Magnetization steps of spins 3/2 on a three-armed dendrimer

All 10 sites have spin s = 3/2. H = Σ J Sᵢ·Sⱼ over 9 bonds:
J = 4 on 1–2, 1–3, 1–4
J = 1 on 2–5, 2–6, 3–7, 3–8, 4–9, 4–10
Bound the lowest energy E(S) of each total spin. With M the total Sᶻ, which M are provably the ground state's in H − hM?

Bounds on E(S) are rounded outwards (lower ones down, upper ones up), and the largest ε is rounded up. Gaps, steps and percentages come from the printed numbers.

The polarized state has E(15) = 3×9 + 6×2.25 = 40.5. A magnon Σ uᵢS⁻ᵢ lowers this by ε if εuᵢ = Σⱼ J sⱼ(uᵢ − uⱼ). Here Σⱼ J sⱼ is 18 on {1}, 9 on {2,3,4} and 1.5 on {5…10}, which leads to ε(ε − 3/2)³(ε² − (21/2)ε + 9)²(ε² − (57/2)ε + 90) = 0. The largest ε is the top root of ε² − (57/2)ε + 90, just under 24.8831. With each spin split into 2s spins 1/2, magnons are bosons whose hard cores and SᶻSᶻ repulsion (J > 0) only raise the energy, so E(15 − k) ≥ 40.5 − 24.8831k, and ε is the saturation field.

For S = 12, split H − 13.5M into solvable pieces, whose minima add up to a lower bound. S(A) sums the spins on the sites A, and a ⊗ b → c gives the sizes of two spins and of their sum. M′ is a piece's own M:
  1.8 S₁·S(2,3) − 4.5M′ is least at 3/2 ⊗ 3 → 3/2: 1.8×(−6) − 4.5×(3/2) = −17.55; likewise S₁·S(2,4) and S₁·S(3,4)
  0.4 S₁·S(2,3,4) is least at 3/2 ⊗ 9/2 → 3: 0.4×(−8.25) = −3.3
  S₂·S(5,6) − 4.5M′ is least at 3/2 ⊗ 3 → 7/2: 0 − 4.5×(7/2) = −15.75; likewise S₃·S(7,8) and S₄·S(9,10)
Bonds in several pieces get their full J: 2×1.8 + 0.4 = 4 on 1–2 (and bonds equivalent by symmetry). The pieces' fields total 3×4.5 = 13.5 on 1, 2, 3, 4; 4.5 on 5…10. The field missing on single spins costs at most 6×9×(3/2) = 81. The sum is −3×17.55 − 3.3 − 3×15.75 − 81 = −184.2, so at M = S, E(S) ≥ −184.2 + 13.5S.

A moment bound minimizes ⟨H⟩ requiring only ⟨O†O⟩ ≥ 0 for spin polynomials O of a given degree (at degree 3, scalars and vectors on connected sites), and that S² acts as S(S+1) in the moments used. From degree 2 it also uses two facts about a sector's lowest state: ⟨[H, Sᵢ·Sⱼ×Sₖ]⟩ = 0, and ⟨[O, [H, O]]⟩ ≥ 0 for O = Σ c Sᵢ·Sⱼ. At S = 12 the sizes are 7 (<0.1 s), 86 (<0.1 s) and 168 (0.2 s) moments. Certified bounds on E(S), with the pieces retuned for each S:
S | multiplets | magnons ≥ | pieces ≥ | degree 1 ≥ | degree 2 ≥ | degree 3 ≥ | trial ≤
14 | 9 | 15.616 | 15.000 | −31.347 | 15.601 | 15.616 | 15.617
13 | 45 | −9.267 | −6.072 | −38.602 | −5.032 | −4.997 | −4.994
12 | 165 | −34.150 | −22.200 | −45.037 | −21.123 | −21.076 | −21.074
11 | 485 | −59.033 | −33.000 | −50.809 | −26.994 | −26.834 | −26.769
10 | 1197 | −83.916 | −38.022 | −55.995 | −32.232 | −32.025 | −31.933
9 | 2553 | −108.799 | −41.674 | −60.639 | −36.919 | −36.698 | −36.602
8 | 4785 | −133.682 | −44.929 | −64.769 | −41.090 | −40.881 | −40.796
7 | 7965 | −158.565 | −47.786 | −67.143 | −44.766 | −44.592 | −44.531
6 | 11,845 | −183.448 | −49.500 | −65.760 | −47.937 | −47.828 | −47.815
5 | 15,753 | −208.331 | −49.500 | −64.346 | −47.043 | −46.876 | −46.818
4 | 18,657 | −233.215 | −49.500 | −62.900 | −46.116 | −45.898 | −45.799
3 | 19,425 | −258.098 | −49.500 | −61.416 | −45.179 | −44.904 | −44.773
2 | 17,225 | −282.981 | −49.500 | −59.887 | −44.239 | −43.900 | −43.698
1 | 11,925 | −307.864 | −49.500 | −58.288 | −43.306 | −42.891 | −42.607
0 | 4269 | −332.747 | −49.500 | −56.035 | −42.399 | −41.890 | −41.608

Relative to the spectrum's width, about 40.5 + 47.815 = 88.315, the worst gaps to the trial energies are 330% for magnons (at S = 0), 8.9% for pieces (at S = 0), 53% for degree 1 (at S = 14), 0.90% for degree 2 (at S = 0) and 0.32% for degree 3 (at S = 1).

M = S is lowest wherever its trial energy − hS is below the lower bound − hS′ of every other spin S′. That proves these steps below saturation:
  M = 6 between h = 0 and −44.592 + 47.815 = 3.223
  M = 7 between h = −44.531 + 47.828 = 3.297 and −40.881 + 44.531 = 3.65
  M = 8 between h = −40.796 + 44.592 = 3.796 and −36.698 + 40.796 = 4.098
  M = 9 between h = −36.602 + 40.881 = 4.279 and −32.025 + 36.602 = 4.577
  M = 10 between h = −31.933 + 36.698 = 4.765 and −26.834 + 31.933 = 5.099
  M = 11 between h = −26.769 + 32.025 = 5.256 and −21.076 + 26.769 = 5.693
  M = 12 between h = −21.074 + 26.834 = 5.76 and −4.997 + 21.074 = 16.077
  M = 13 between h = −4.994 + 21.076 = 16.082 and 15.616 + 4.994 = 20.61
  M = 14 between h = 15.617 + 4.997 = 20.614 and 40.5 − 15.617 = 24.883
The widest of these, at 4/5 of the full M, spans 41% of the saturation field. With the upper and lower bounds swapped, the same test shows that S = 0, 1, 2, 3, 4 and 5 are never lowest at any h ≥ 0. The graph is bipartite, so Lieb–Mattis gives S = 6 at h = 0 without any numerics.